Overlapping pair projectors on a tree of eight sites

Each site has d states, and Pᵢⱼ projects two sites on the pair state (i,j) = Σₖ|kk⟩/√d. Enclose the lowest eigenvalue E₀ of
  (a) H = −2P₁₂ − 2P₂₃ − 4P₃₄ − 3P₃₅ − 4P₅₆ − 2P₅₇ − 2P₇₈, with d = 4
  (b) H = −P₁₂ − 2P₂₃ − 2P₃₄ − 4P₃₅ − 2P₅₆ − 2P₅₇ − P₇₈, with d = 3
  (c) H = −P₁₂ − P₂₃ − 2P₃₄ − 2P₃₅ − 2P₅₆ − 2P₅₇ − 2P₇₈, with d = 5
  (d) H = −P₁₂ − P₂₃ − P₃₄ − 3P₃₅ − P₅₆ − P₅₇ − P₇₈, with d = 5

Bounds, including intermediate ones, are rounded outwards (lower ones down, upper ones up). Percentages come from the rounded numbers as printed.

(a) Giving each term its own lowest eigenvalue, E₀ ≥ −19. Two projectors that share a site obey PP′P = P/d², so their ranges overlap by 1/d. Divide each bond's coupling into weights w for its two ends. Around one site, Σ wP is then at most the top eigenvalue of the Gram matrix with diagonal w and other entries √(ww′)/d. That matrix is diagonal plus rank one, so a number λ, no less than any w, is at least that eigenvalue if Σ w/(dλ − (d − 1)w) ≤ 1. Split −H into the left sides of
  2P₁₂ + (1/2)P₂₃ ≤ 2.05, as 2/2.2 + 0.5/6.7 ≤ 0.9838
  (3/2)P₂₃ + 4P₃₄ + (3/2)P₃₅ ≤ 4.31, as 1.5/12.74 + 4/5.24 + 1.5/12.74 ≤ 0.9989
  (3/2)P₃₅ + 4P₅₆ + (3/2)P₅₇ ≤ 4.31, as 1.5/12.74 + 4/5.24 + 1.5/12.74 ≤ 0.9989
  (1/2)P₅₇ + 2P₇₈ ≤ 2.05, as 0.5/6.7 + 2/2.2 ≤ 0.9838
So E₀ ≥ −12.72.

For an upper bound, take 4a + b with a = (1,2)(3,4)(5,6)(7,8), b = (1,2)(3,5)(4,6)(7,8). Two such products, drawn together, form loops, and overlap by d^(loops − pairs). Pᵢⱼ multiplies that by 1 if i and j are an odd number of steps apart on a loop, by 1/d if an even number, and by 1/d² if on different loops. So
  ⟨a|H|a⟩ = −(12 + 7/16) = −199/16
  ⟨a|b⟩ = 1/4, ⟨a|H|b⟩ = −(1/4)(15 + 4/16) = −61/16
  ⟨b|H|b⟩ = −(7 + 12/16) = −31/4
and ⟨H⟩ = [16·(−199/16) + 8·(−61/16) − 31/4]/[16 + 8·(1/4) + 1] = −949/76 ≤ −12.4868.

Hence −12.72 ≤ E₀ ≤ −12.4868, a gap of 2.1% of the trial energy's depth below the spectrum's mean (at −19/16).

(b) Term by term, E₀ ≥ −14. Split −H into the left sides of
  P₁₂ + (1/2)P₂₃ ≤ 1.1, as 1/1.3 + 0.5/2.3 ≤ 0.9867
  (3/2)P₂₃ + 2P₃₄ + 2P₃₅ ≤ 3.09, as 1.5/6.27 + 2/5.27 + 2/5.27 ≤ 0.9983
  2P₃₅ + 2P₅₆ + (3/2)P₅₇ ≤ 3.09, as 2/5.27 + 2/5.27 + 1.5/6.27 ≤ 0.9983
  (1/2)P₅₇ + P₇₈ ≤ 1.1, as 0.5/2.3 + 1/1.3 ≤ 0.9867
So E₀ ≥ −8.38.

For an upper bound, take 2a + 2b + c with a = (1,2)(3,4)(5,6)(7,8), b = (1,2)(3,5)(4,6)(7,8), c = (1,2)(3,4)(5,7)(6,8). So
  ⟨a|H|a⟩ = −(6 + 8/9) = −62/9
  ⟨a|b⟩ = 1/3, ⟨a|H|b⟩ = −(1/3)(10 + 4/9) = −94/27
  ⟨a|c⟩ = 1/3, ⟨a|H|c⟩ = −(1/3)(8 + 6/9) = −26/9
  ⟨b|H|b⟩ = −(6 + 8/9) = −62/9
  ⟨b|c⟩ = 1/9, ⟨b|H|c⟩ = −(1/9)(12 + 2/9) = −110/81
  ⟨c|H|c⟩ = −(5 + 9/9) = −6
and ⟨H⟩ = [4·(−62/9) + 8·(−94/27) + 4·(−26/9) + 4·(−62/9) + 4·(−110/81) − 6]/[4 + 8·(1/3) + 4·(1/3) + 4 + 4·(1/9) + 1] = −8582/1089 ≤ −7.8806.

Hence −8.38 ≤ E₀ ≤ −7.8806, a gap of 7.9% of the trial energy's depth below the spectrum's mean (at −14/9). Numerically (uncertified) E₀ ≈ −8.1036, so the lower bound has 55% of the slack.

(c) Term by term, E₀ ≥ −12. Split −H into the left sides of
  P₁₂ + (1/2)P₂₃ ≤ 1.04, as 1/1.2 + 0.5/3.2 ≤ 0.9896
  (1/2)P₂₃ + 2P₃₄ + P₃₅ ≤ 2.11, as 0.5/8.55 + 2/2.55 + 1/6.55 ≤ 0.9955
  P₃₅ + 2P₅₆ + P₅₇ ≤ 2.17, as 1/6.85 + 2/2.85 + 1/6.85 ≤ 0.9938
  P₅₇ + 2P₇₈ ≤ 2.08, as 1/6.4 + 2/2.4 ≤ 0.9896
So E₀ ≥ −37/5 = −7.4.

For an upper bound, take 4a + b with a = (1,2)(3,4)(5,6)(7,8), b = (1,2)(3,4)(5,7)(6,8). So
  ⟨a|H|a⟩ = −(7 + 5/25) = −36/5
  ⟨a|b⟩ = 1/5, ⟨a|H|b⟩ = −(1/5)(9 + 3/25) = −228/125
  ⟨b|H|b⟩ = −(5 + 7/25) = −132/25
and ⟨H⟩ = [16·(−36/5) + 8·(−228/125) − 132/25]/[16 + 8·(1/5) + 1] = −5628/775 ≤ −7.2619.

Hence −7.4 ≤ E₀ ≤ −7.2619, a gap of 2.0% of the trial energy's depth below the spectrum's mean (at −12/25).

(d) Term by term, E₀ ≥ −9. Split −H into the left sides of
  P₁₂ + (1/2)P₂₃ ≤ 1.04, as 1/1.2 + 0.5/3.2 ≤ 0.9896
  (1/2)P₂₃ + P₃₄ + (3/2)P₃₅ ≤ 1.65, as 0.5/6.25 + 1/4.25 + 1.5/2.25 ≤ 0.9820
  (3/2)P₃₅ + P₅₆ + (1/2)P₅₇ ≤ 1.65, as 1.5/2.25 + 1/4.25 + 0.5/6.25 ≤ 0.9820
  (1/2)P₅₇ + P₇₈ ≤ 1.04, as 0.5/3.2 + 1/1.2 ≤ 0.9896
So E₀ ≥ −5.38.

For an upper bound, take 3a + b with a = (1,2)(3,5)(4,6)(7,8), b = (1,2)(3,4)(5,6)(7,8). So
  ⟨a|H|a⟩ = −(5 + 4/25) = −129/25
  ⟨a|b⟩ = 1/5, ⟨a|H|b⟩ = −(1/5)(7 + 2/25) = −177/125
  ⟨b|H|b⟩ = −(4 + 5/25) = −21/5
and ⟨H⟩ = [9·(−129/25) + 6·(−177/125) − 21/5]/[9 + 6·(1/5) + 1] = −5.28.

Hence −5.38 ≤ E₀ ≤ −5.28, a gap of 2.0% of the trial energy's depth below the spectrum's mean (at −9/25).